The 5gγ level of FHe¹⁰⁺ at R = 6 bohr

An electron in ℝ³ has H = −½Δ − 9/r_A − 2/r_B in atomic units, with A and B fixed 6 apart. In ξ = (r_A+r_B)/6 and η = (r_B−r_A)/6, 5gγ has axial angular momentum m = 4, no node in ξ and no node in η. We enclose the 5gγ eigenvalue E.

Bounds are rounded outwards (lower ones down, upper ones up). Gaps and percentages come from the printed numbers, unless stated otherwise.

At R = 0 the level is the 5g state of charge 11, at −121/50. At large R, 5gγ becomes A's n = 5 parabolic state with n₁ = 0, n₂ = 0, at −81/50. The multipole series −81/50 − 2/R + 200/(27R³) estimates −1.9190, without proof.

With E = −(1/18)p², 2r_Ar_B(H−E) splits into
X = −∂(ξ²−1)∂ + 16/(ξ²−1) + p²(ξ²−1) − 66ξ on ξ > 1 and Y = −∂(1−η²)∂ + 16/(1−η²) + p²(1−η²) − 42η on |η| < 1.
Let α be X's lowest eigenvalue, and β Y's lowest. Both grow with p, and they cancel at the p of 5gγ. So any p and λ with α ≥ λ ≥ −β prove E ≥ −(1/18)p², and the reverse inequalities prove the reverse.

For a lower bound take p = 5.9 and λ = −30.7, and put ν = 66/2p = 330/59 and x = 11.8(ξ−1). Expand in Laguerre functions, f = x² e^(−x/2) Σ cₖLₖ⁽⁴⁾(x), whose squared norms go as the binomials C(k+4,4). X is the diagonal 23.6(k+5/2) − ν(ν−1) − 66, plus D†D with D = x d/dx + x/2 − 271/59, minus 94.4/(x+23.6). D†D is a sum of squares that link neighbouring k. The last term is −4 plus more squares, since f²x/(x+23.6) is the minimum of (f−d)² + xd²/23.6 over a second series d with coefficients dₖ. Dropping the squares that reach k ≥ 2 can only lower X + 30.7. It leaves a diagonal tail ≥ 41.2 and this form, exact in the proof and rounded here:
−5.991c₀² + 88.05c₁² + (2.593c₀ + 5c₁)² + 4(c₀ − d₀)² + 20(c₁ − d₁)² + 0.8475(d₀ − d₁)².
Gaussian elimination, here and below on the exact form, gives the pivots 4.85 (d₀), 1.43 (c₀), 20.4 (d₁), 6.56 (c₁). Each negative one counts an eigenvalue under λ, and with no negative pivot, α ≥ −30.7.

On series Σ (2l+1)uₗPₗ⁽⁴⁾(η) of associated Legendre functions, Y − 30.7 has the form Σ C(l+4,8)[(2l+1)(l²+l−72.7)uₗ² + 42(l+5)(uₗ−uₗ₊₁)² + 34.81(l+5)(l+6)(uₗ−uₗ₊₂)²/(2l+3)]. Dropping the squares that reach l ≥ 12 leaves a tail ≥ 83.3 and this symmetric 8×8 band matrix:
l | diagonal | to l+1 | to l+2 | pivot
4 | 188.5 | −378 | −284.8 | 189
5 | 2582 | −3780 | −2651 | 1824
6 | 20680 | −20790 | −13785 | 9868
7 | 117975 | −83160 | −52706 | 39619
8 | 526379 | −270270 | −165054 | 137354
9 | 1.951×10⁶ | −756756 | −448005 | 526407
10 | 5.166×10⁶ | −1891890 | – | 1.88×10⁶
11 | 1.112×10⁷ | – | – | 6.02×10⁶
With no negative pivot, β ≥ 30.7 and E ≥ −(1/18)(5.9)² ≥ −1.934.

For an upper bound keep every square, but set the coefficients with k ≥ 2 or l ≥ 12 to zero, which can only raise α and β. At p = 5.87, λ = −30.8 and ν = 3300/587, X + 30.8 gives
−6.483c₀² + 84.99c₁² + (2.622c₀ + 5c₁)² + 5(1.622c₁)² + 4(c₀ − d₀)² + 20(c₁ − d₁)² + 0.8518(d₀ − d₁)² + 5.111d₁²,
which is about −3.4 at (d₀, c₀, d₁, c₁) = (7, 9, 0, −1), so α < −30.8. Y − 30.8 gives Σ C(l+4,8)[(2l+1)(l²+l−72.8)uₗ² + 42(l+5)(uₗ−uₗ₊₁)² + 34.4569(l+5)(l+6)(uₗ−uₗ₊₂)²/(2l+3)], which is about −1.1×10⁶ at (u₄, u₅, u₆, u₇, u₈, u₉, u₁₀, u₁₁) = (500, 203, 71, 23, 6, 2, 0, 0). So β < 30.8 and E < −1.914.

Keeping N Laguerre and L Legendre terms, and tuning p, gives these bounds on E. The spreads are the distances between the two bounds on α, and on β, at the true p.
N | L | α spread | β spread | lower | upper | gap/(−E) | time
0 | 0 | – | – | −5.52 | none | – | 9 ms
2 | 2 | 0.1 | 54 | −4.67 | −1.67 | 156% | 10 ms
2 | 4 | 0.1 | 23 | −3.04 | −1.88 | 60% | 10 ms
2 | 6 | 0.1 | 2 | −1.998 | −1.923 | 3.9% | 10 ms
2 | 8 | 0.1 | 0.03 | −1.9308 | −1.9258 | 0.26% | 10 ms
3 | 10 | 0.0002 | 0.0002 | −1.926580 | −1.926568 | 0.00062% | 10 ms
4 | 12 | 8×10⁻⁸ | 9×10⁻⁷ | −1.926569442 | −1.926569413 | 1.5×10⁻⁶% | 9 ms
The first row, with no squares, solves 10p + 33/p − 1089/p² = 92. With long cuts but one whole group of squares omitted, the bound is −3.12 without p²(1−η²) (62% too low), −2.55 without 42(1−η) (32% too low), −2.07 without D†D (7.4% too low) and −1.950 without the differences of the dₖ (1.2% too low). The estimate −1.9190 was 0.39% too high.

Uncertified, the eigenfunctions of X and Y for 5gγ have ⟨ξ⟩ = 1.515, ⟨ξ²⟩ = 2.347, ⟨η⟩ = 0.611 and ⟨η²⟩ = 0.403. So ⟨1/r_A⟩ = (1/3)(1.515 + 0.611)/(2.347 − 0.403) = 0.365, ⟨1/r_B⟩ = (1/3)(1.515 − 0.611)/(2.347 − 0.403) = 0.155. Their unrounded values give ⟨−½Δ⟩ = 1.67 and, by the virial theorem, dE/dR = 0.043.

Changing the number of η nodes from 0, cuts that reach a gap of 0.01% before rounding give:
level | ξ, η nodes | p | N | L | E
5gγ | 0, 0 | 5.9 | 3 | 9 | [−1.9267, −1.9265]
6hγ | 0, 1 | 5.1 | 4 | 10 | [−1.4475, −1.4474]
7iγ | 0, 2 | 4.6 | 4 | 10 | [−1.1518, −1.1517]
8kγ | 0, 3 | 4.1 | 5 | 11 | [−0.93132, −0.93131]
9lγ | 0, 4 | 3.7 | 5 | 11 | [−0.75325, −0.75318]